Stark shift of 4-fluoroanisole at 2 kV/cm

Treat 4-fluoroanisole (SMILES COc1ccc(F)cc1), with the dihedral C–C–O–C near 0°, as a rigid rotor with principal axes a, b and c, ignoring nuclear spin and any torsion or inversion (whose tunnelling can average away a component of a real dipole). Its calculated dipole (B3LYP/def2-SVPD) is 2.27 D along the a axis and 0.9 D along the b axis. With no angular momentum about the field, a state is a function of the field's direction n = (x, y, z) in the frame (a, b, c). In GHz, with its rounded rotational constants, a coupling of 0.5034 per D·kV/cm and L = −i n×∇ on the unit sphere,

H = 4.9 L_x² + 0.963 L_y² + 0.809 L_z² − 2.29x − 0.91y.

Bound its lowest eigenvalue E, and how well 2 kV/cm orients the dipole. All claims are about this model, not about experiment.

Bounds, including derived ones and any figure marked "at least", are rounded outwards (lower ones down, upper ones up), and the field term's minimum is rounded down. Gaps and percentages come from the printed bounds.

The field term alone gives E ≥ −2.46419. To use the kinetic energy, take Barta's bound E ≥ min Hψ/ψ with ψ = exp(k·n). The linear part of this local energy is (1.772k_x − 2.29)x + (5.709k_y − 0.91)y, when k_z = 0, and the rest is −4.9(n×k)_x² − 0.963(n×k)_y² − 0.809(n×k)_z². Cancelling the linear part, with k ≈ (1.29, 0.159, 0), proves E ≥ −1.733. The better choice k = (0.8, 0.13, 0) has

Hψ/ψ ≈ −0.8724x − 0.1678y − 0.0137x² + 0.1683xy − 0.5178y² − 0.6991z².

Add 0.7(x² + y² + z² − 1), which is zero, and complete the squares:

0.6863(x + 0.1226y − 0.6356)² + 0.1719(y − 0.1771)² + 0.00087z² − 0.9826.

Done in exact fractions, this gives E ≥ −0.983.

From above, k = (1, 0.15, 0) has |⟨n⟩| = coth 2|k| − 1/(2|k|) = 0.541184, with |k| = 1.01119, and energy (0.541184/1.01119)(0.886·1² + 2.8545·0.15² − 2.29·1 − 0.91·0.15). Hence E ≤ −0.7900.

For a convergent ladder, keep the spherical harmonics up to J, and within the rest replace the field term by its minimum, about −2.46419. That lowers H and leaves only shell J + 1 coupled; higher shells lie above 0.809(J + 2)(J + 3) − 2.46419. At J = 0 the coupled levels solve E = −2.29²/[3(−0.692 − E)] − 0.91²/[3(3.245 − E)], the rest of shell 1 lies at 3.399, and the bound is the least of all these.

J | lower | Ritz (upper) | gap/|E| | time
0 | −1.8 | 0 | 226% | 5 ms
1 | −0.835 | −0.738 | 12% | 7 ms
2 | −0.7972 | −0.7956 | 0.20% | 6 ms
3 | −0.7968534 | −0.7968446 | 0.0011% | 6 ms
4 | −0.79685229 | −0.79685226 | 3.8×10⁻⁶% | 7 ms

So the exponentials miss E by 23% from below and 0.86% from above, and the ladder passes them at J = 1 and J = 2. Second-order perturbation theory, −(2.29²/1.772 + 0.91²/5.709)/3 = −1.035, is too low by at least 0.23. Harmonic libration about the field, with quanta 1.997 and 2.719, gives half their sum less 2.46419, or −0.1062, too high by at least 0.69. Taken alone, the dipole along a gives [−0.76073, −0.76072] and the dipole along b gives [−0.048102, −0.048101]; their sum is too low by at least 0.011.

E is concave in the field, and its slope against the relative field is −√(2.29² + 0.91²)⟨cos⟩, for the angle between dipole and field. At 1.98 and 2.02 kV/cm it is at least −0.78379 and −0.809973, against at most −0.796852 midway. So (−0.78379 + 0.796852)/0.01 ≤ √(2.29² + 0.91²)⟨cos⟩ ≤ (−0.796852 + 0.809973)/0.01, and for 4-fluoroanisole ⟨cos⟩ lies in [0.5300, 0.5325]. The last Ritz state has ⟨n⟩ = (0.54, 0.079, 0), uncertified, for a dipole along (0.929, 0.369, 0). The next eigenvalue of this H, 1.772 above E without a field, lies in [2.089153, 2.089155] by the last row's matrices, which is 2.88600 to 2.88601 above it.

Gaps and ratios use the printed bounds unless stated. Intermediate decimals and uncertified values are each rounded from full precision, but the libration estimate uses the printed ones. The comparisons with E use the table's best bounds, which are tighter than the worked exponentials'.